A lower bound worked in full for CH₃CHS with C1–C2 at 3 Å, (4e, 4o)

The model geometry is Cs, with these bond lengths in Å: C1–S 1.62; C1–C2 1.49; C1–H1 1.10; C2–H2 1.09; C2–H3, C2–H4 1.10. Angles: S–C1–C2 126°, H2–C2–C1 112°, H3–C2–C1 110°, H1–C1–C2 115°. Dihedrals: H3–C2–C1–S −122°, H2–C2–C1–S 0°, H1–C1–C2–H2 180°. From there C1–C2 is set to 3 Å, the pieces moving rigidly. H is the Coulomb Hamiltonian of 4 electrons in the 4 natural orbitals of a ¹A′ CASSCF/cc-pVDZ solution, with 14 inner orbitals (12 a′, 2 a″) kept full.

Orbitals (Cs labels; main atomic weights):
1 (a″): π(C1–S); S 3p 59%, C1 2p 40%
2 (a′): σ(C1–C2); C2 2p 43%, C1 2p 35%
3 (a′): σ*(C1–C2); C2 2p 43%, C1 2p 31%
4 (a″): π*(C1–S); C1 2p 58%, S 3p 41%

With E_pq = Σ_σ a†_pσ a_qσ, and leaving out the constant energy of the nuclei and inner orbitals, H = Σ h_pq E_pq + ½ Σ (pq|rs)(E_pq E_rs − δ_qr E_ps). The integrals below, rounded to whole millihartrees (mEh), define this finite model, whose lower bounds say nothing about the continuum. Those not related to them by permutation symmetry are zero.
h₁₁ = −1336, h₂₂ = −1206, h₃₃ = −1125, h₄₄ = −1156, h₁₄ = 112, h₂₃ = −197
(11|11) = 412, (22|22) = 390, (33|33) = 410, (44|44) = 435, (11|22) = 257, (11|33) = 262, (11|44) = 407, (22|33) = 395, (22|44) = 285, (33|44) = 292
(12|12) = 7, (13|13) = 8, (14|14) = 124, (23|23) = 176, (24|24) = 13, (34|34) = 15
(11|14) = −1, (11|23) = 101, (12|13) = 7, (12|24) = −8, (12|34) = −8, (13|24) = −8, (13|34) = −8, (14|22) = −65, (14|23) = −38, (14|33) = −68, (14|44) = −39, (22|23) = −6, (23|33) = −12, (23|44) = 121, (24|34) = 14

Enclose its lowest singlet energy E by a trial state and a certificate short enough to check.

Energy bounds are rounded outwards (lower ones down, upper ones up), and floors on eigenvalues and the certificate's constant are rounded down. Gaps come from the printed energies.

The determinant Φ with occupations |2200⟩ has E₀ = 2h₁₁ + 2h₂₂ + (11|11) + (22|22) + 4(11|22) − 2(12|12) = −3268. These orthogonal functions have its spin:
E₃₂²Φ/2, with coupling to Φ (23|23) = 176, lies −2h₂₂ + 2h₃₃ − (22|22) + (33|33) − 4(11|22) + 4(11|33) + 2(12|12) − 2(13|13) = 200 above it
E₄₁²Φ/2, with coupling to Φ (14|14) = 124, lies −2h₁₁ + 2h₄₄ − (11|11) + (44|44) − 4(11|22) + 4(22|44) + 2(12|12) − 2(24|24) = 483 above it
E₃₁²E₄₂²Φ/4, with coupling to Φ 0
On Φ and these, H − E₀ has the lower triangle [0; 176, 200; 124, 0, 483; 0, 124, 176, 689]. The coefficients 1, −0.58, −0.24, 0.14 give E ≤ −3268 − 187.0396/1.4136 ≤ −3400.31. Full CI, which is numerically exact, gives E ≤ −3403.441, so the correlation energy E₀ − E is 135.441 mEh.

On 4 electrons, H is a sum over pairs of K = (h + h′)/3 + v, where h and h′ act on the pair's two electrons and v is their repulsion. A singlet has on average 3 singlet and 3 triplet pairs. Each costs at least K's lowest eigenvalue for its spin (the D condition). The normalized pair 11 has 2×(−1336)/3 + 412 = −478.7, and 12 has (−1336 − 1206)/3 + 257 ± 7. Here are K's blocks, as rounded lower triangles, each with a floor on its eigenvalues that was proved by exact elimination.
Singlet 11, 14, 22, 23, 33, 44: [−478.7; 51.4, −299.7; 7.0, −11.3, −414.0; 9.9, −16.0, −101.4, −206.0; 8.0, −11.3, 176.0, −109.8, −340.0; 124.0, −2.4, 13.0, 19.8, 15.0, −335.7] ≥ −558.7
Singlet 12, 13, 24, 34: [−583.3; 42.3, −550.3; −35.7, −46.0, −489.3; −46.0, −38.7, 69.3, −453.3] ≥ −614.4
Triplet 12, 13, 24, 34: [−597.3; 28.3, −566.3; 19.7, 30.0, −515.3; 30.0, 22.7, 41.3, −483.3] ≥ −616.0
Triplet 14: at least −547.7
Triplet 23: −558.0
So E ≥ −3×614.4 − 3×616.0 = −3691.2, a gap of 212% of the correlation energy.

Holes give the Q condition. The full shell has the Fock elements F₁₁ = −1336 + 412 + 2×257 − 7 + 2×262 − 8 + 2×407 − 124 = 789, F₂₂ = −1206 + 390 + 2×257 − 7 + 2×395 − 176 + 2×285 − 13 = 862, F₃₃ = −1125 + 410 + 2×262 − 8 + 2×395 − 176 + 2×292 − 15 = 984, F₄₄ = −1156 + 435 + 2×407 − 124 + 2×285 − 13 + 2×292 − 15 = 1095, F₁₄ = −178 and F₂₃ = 208, and the energy tr(h + F) = −1093. Its 4 holes have −F for h and the same repulsion, and form 3 singlet and 3 triplet pairs.
Singlet 11, 14, 22, 23, 33, 44: [−114.0; 82.5, −97.0; 7.0, −11.3, −184.7; 9.9, −16.0, −106.5, −44.3; 8.0, −11.3, 176.0, −115.0, −246.0; 124.0, 28.8, 13.0, 19.8, 15.0, −295.0] ≥ −395.8
Singlet 12, 13, 24, 34: [−286.3; 38.7, −321.0; −13.7, −46.0, −354.3; −46.0, −16.7, 65.7, −386.0] ≥ −446.7
Triplet 12, 13, 24, 34: [−300.3; 24.7, −337.0; −2.3, 30.0, −380.3; 30.0, 0.7, 37.7, −416.0] ≥ −448.4
Triplet 14: −345.0
Triplet 23: at least −396.4
So E ≥ −1093 − 3×446.7 − 3×448.4 = −3778.3, a gap of 277%.

Subtracting squares first does better. Let γ_pq = ⟨E_pq⟩ and Γ_pq,rs = Σ_στ ⟨a†_pσ a†_qτ a_sτ a_rσ⟩ = Γ_qp,sr = Γ_rs,pq in a real state, so that ⟨H⟩ = Σ h_pq γ_pq + ½ Σ (pr|qs) Γ_pq,rs. ‖B‖² is ⟨B†B⟩ summed over any spin components, and P†_pq = a†_p↑a†_q↓ + a†_q↑a†_p↓ (one term if p = q).
s₁ = ‖P†₂₂ + 0.55P†₃₃ − 0.51P†₂₃‖² = 1.8227 − 1.2601γ₂₂ − 0.5626γ₃₃ + 1.581γ₂₃ + 0.5Γ₂₂,₂₂ + 0.2601Γ₂₃,₂₃ + 0.2601Γ₂₃,₃₂ + 0.15125Γ₃₃,₃₃ − 1.02Γ₂₂,₂₃ + 0.55Γ₂₂,₃₃ − 0.561Γ₂₃,₃₃
s₂ = ‖P†₁₁ + 0.58P†₁₄ + 0.23P†₄₄‖² = 1.7257 − 1.3364γ₁₁ − 0.3893γ₄₄ − 1.4268γ₁₄ + 0.5Γ₁₁,₁₁ + 0.3364Γ₁₄,₁₄ + 0.3364Γ₁₄,₄₁ + 0.02645Γ₄₄,₄₄ + 1.16Γ₁₁,₁₄ + 0.23Γ₁₁,₄₄ + 0.2668Γ₁₄,₄₄
s₃ = ‖E₁₄ + 0.28E₄₁ − 0.22E₃₂ − 0.19E₂₃‖² = 0.0784γ₁₁ + 0.0484γ₂₂ + 0.0361γ₃₃ + γ₄₄ + 1.0784Γ₁₄,₄₁ + 0.0845Γ₂₃,₃₂ + 0.56Γ₁₁,₄₄ − 0.5464Γ₁₂,₄₃ − 0.5032Γ₁₃,₄₂ + 0.0836Γ₂₂,₃₃
s₄ = ‖E₁₂ + 0.9E₁₃ − 0.37E₄₂‖² = 1.1369γ₂₂ + 0.81γ₃₃ + 1.8γ₂₃ + Γ₁₂,₂₁ + 0.81Γ₁₃,₃₁ + 0.1369Γ₂₄,₄₂ − 0.74Γ₁₂,₂₄ + 1.8Γ₁₂,₃₁ − 0.666Γ₁₂,₃₄
s₅ = ‖E₁₃ − 0.83E₁₂ + 0.2E₄₂‖² = 0.7289γ₂₂ + γ₃₃ − 1.66γ₂₃ + 0.6889Γ₁₂,₂₁ + Γ₁₃,₃₁ + 0.04Γ₂₄,₄₂ − 0.332Γ₁₂,₂₄ − 1.66Γ₁₂,₃₁ + 0.4Γ₁₂,₃₄
s₆ = ‖P†₂₂ + 0.56P†₃₃ − 0.5P†₁₄ + 0.06P†₁₁‖² = 1.8172 − 0.2536γ₁₁ − γ₂₂ − 0.3136γ₃₃ − 0.25γ₄₄ + 0.06γ₁₄ + 0.0018Γ₁₁,₁₁ + 0.25Γ₁₄,₁₄ + 0.25Γ₁₄,₄₁ + 0.5Γ₂₂,₂₂ + 0.1568Γ₃₃,₃₃ − 0.06Γ₁₁,₁₄ + 0.06Γ₁₁,₂₂ + 0.0336Γ₁₁,₃₃ − Γ₁₄,₂₂ − 0.56Γ₁₄,₃₃ + 0.56Γ₂₂,₃₃
s₇ = ‖P†₁₄ + 0.44P†₁₁ + 0.35P†₂₂ + 0.22P†₃₃‖² = 2.3645 − 1.1936γ₁₁ − 0.1225γ₂₂ − 0.0484γ₃₃ − γ₄₄ − 0.88γ₁₄ + 0.0968Γ₁₁,₁₁ + Γ₁₄,₁₄ + Γ₁₄,₄₁ + 0.06125Γ₂₂,₂₂ + 0.0242Γ₃₃,₃₃ + 0.88Γ₁₁,₁₄ + 0.154Γ₁₁,₂₂ + 0.0968Γ₁₁,₃₃ + 0.7Γ₁₄,₂₂ + 0.44Γ₁₄,₃₃ + 0.077Γ₂₂,₃₃

In ⟨H⟩ − 119.9s₁ − 95s₂ − 121s₃ − 6.8s₄ − 1.3s₅ − 14s₆ − 6s₇, these coefficients change:
constant: −1.8227×119.9 − 1.7257×95 − 1.8172×14 − 2.3645×6 ≥ −422.12
γ₁₁: −1336 + 1.3364×95 − 0.0784×121 + 0.2536×14 + 1.1936×6 ≈ −1207.82
γ₂₂: −1206 + 1.2601×119.9 − 0.0484×121 − 1.1369×6.8 − 0.7289×1.3 + 14 + 0.1225×6 ≈ −1054.71
γ₃₃: −1125 + 0.5626×119.9 − 0.0361×121 − 0.81×6.8 − 1.3 + 0.3136×14 + 0.0484×6 ≈ −1064.04
γ₄₄: −1156 + 0.3893×95 − 121 + 0.25×14 + 6 ≈ −1230.52
γ₁₄: 224 + 1.4268×95 − 0.06×14 + 0.88×6 ≈ 363.99
γ₂₃: −394 − 1.581×119.9 − 1.8×6.8 + 1.66×1.3 ≈ −593.64
Γ₁₁,₁₁: 206 − 0.5×95 − 0.0018×14 − 0.0968×6 ≈ 157.89
Γ₁₂,₂₁: 7 − 6.8 − 0.6889×1.3 ≈ −0.7
Γ₁₃,₃₁: 8 − 0.81×6.8 − 1.3 ≈ 1.19
Γ₁₄,₁₄: 407 − 0.3364×95 − 0.25×14 − 6 ≈ 365.54
Γ₁₄,₄₁: 124 − 0.3364×95 − 1.0784×121 − 0.25×14 − 6 ≈ −47.94
Γ₂₂,₂₂: 195 − 0.5×119.9 − 0.5×14 − 0.06125×6 ≈ 127.68
Γ₂₃,₂₃: 395 − 0.2601×119.9 ≈ 363.81
Γ₂₃,₃₂: 176 − 0.2601×119.9 − 0.0845×121 ≈ 134.59
Γ₂₄,₄₂: 13 − 0.1369×6.8 − 0.04×1.3 ≈ 12.02
Γ₃₃,₃₃: 205 − 0.15125×119.9 − 0.1568×14 − 0.0242×6 ≈ 184.52
Γ₄₄,₄₄: 217.5 − 0.02645×95 ≈ 214.99
Γ₁₁,₁₄: −2 − 1.16×95 + 0.06×14 − 0.88×6 = −116.64
Γ₁₁,₂₂: 7 − 0.06×14 − 0.154×6 ≈ 5.24
Γ₁₁,₃₃: 8 − 0.0336×14 − 0.0968×6 ≈ 6.95
Γ₁₁,₄₄: 124 − 0.23×95 − 0.56×121 = 34.39
Γ₁₂,₂₄: −16 + 0.74×6.8 + 0.332×1.3 ≈ −10.54
Γ₁₂,₃₁: 14 − 1.8×6.8 + 1.66×1.3 ≈ 3.92
Γ₁₂,₃₄: −16 + 0.666×6.8 − 0.4×1.3 ≈ −11.99
Γ₁₂,₄₃: −76 + 0.5464×121 ≈ −9.89
Γ₁₃,₄₂: −76 + 0.5032×121 ≈ −15.11
Γ₁₄,₂₂: −16 + 14 − 0.7×6 = −6.2
Γ₁₄,₃₃: −16 + 0.56×14 − 0.44×6 = −10.8
Γ₁₄,₄₄: −78 − 0.2668×95 ≈ −103.35
Γ₂₂,₂₃: −12 + 1.02×119.9 ≈ 110.3
Γ₂₂,₃₃: 176 − 0.55×119.9 − 0.0836×121 − 0.56×14 − 0.077×6 ≈ 91.64
Γ₂₃,₃₃: −24 + 0.561×119.9 ≈ 43.26
Sharing each, unrounded, among its equal moments gives new integrals, and a new K.
Singlet 11, 14, 22, 23, 33, 44: [−489.42; 3.32, −495.18; 5.24, −4.38, −447.78; 9.90, −16.00, −61.93, −207.85; 6.95, −7.64, 91.64, −109.33, −340.31; 34.39, 12.72, 13.00, 19.80, 15.00, −390.37] ≥ −500.87
Singlet 12, 13, 24, 34: [−497.87; 4.02, −494.09; −9.60, −15.56, −464.73; −10.94, −15.34, 36.06, −457.85] ≥ −500.85
Triplet 12, 13, 24, 34: [−496.48; 0.10, −496.48; −0.93, −0.44, −488.76; −1.05, −0.66, 8.06, −487.85] ≥ −496.62
Triplet 14: at least −399.30
Triplet 23: at least −477.03
So E ≥ −422.12 − 3×500.87 − 3×496.62 = −3414.59, a gap of 8.2%, and with the short trial state −3414.59 ≤ E ≤ −3400.31.

What each square buys, with the weights optimized afresh each time:
square | E ≥ with those up to it | E ≥ with all but it
s₁ | −3580.1 | −3598.4
s₂ | −3525.5 | −3504.9
s₃ | −3433.1 | −3501.7
s₄ | −3421.4 | −3428.7
s₅ | −3420.2 | −3416.7
s₆ | −3417.8 | −3419.8
s₇ | −3413.8 | −3417.8

A semidefinite program over all squares of aa, a†a† and a†a (DQG) certifies −3406.19 (a gap of 2.0%, in 0.03 s). Adding T1 and T2′, the sums of two squares of cubic operators whose three-electron terms cancel, gives −3403.483 (a gap of 0.031%, in 0.09 s).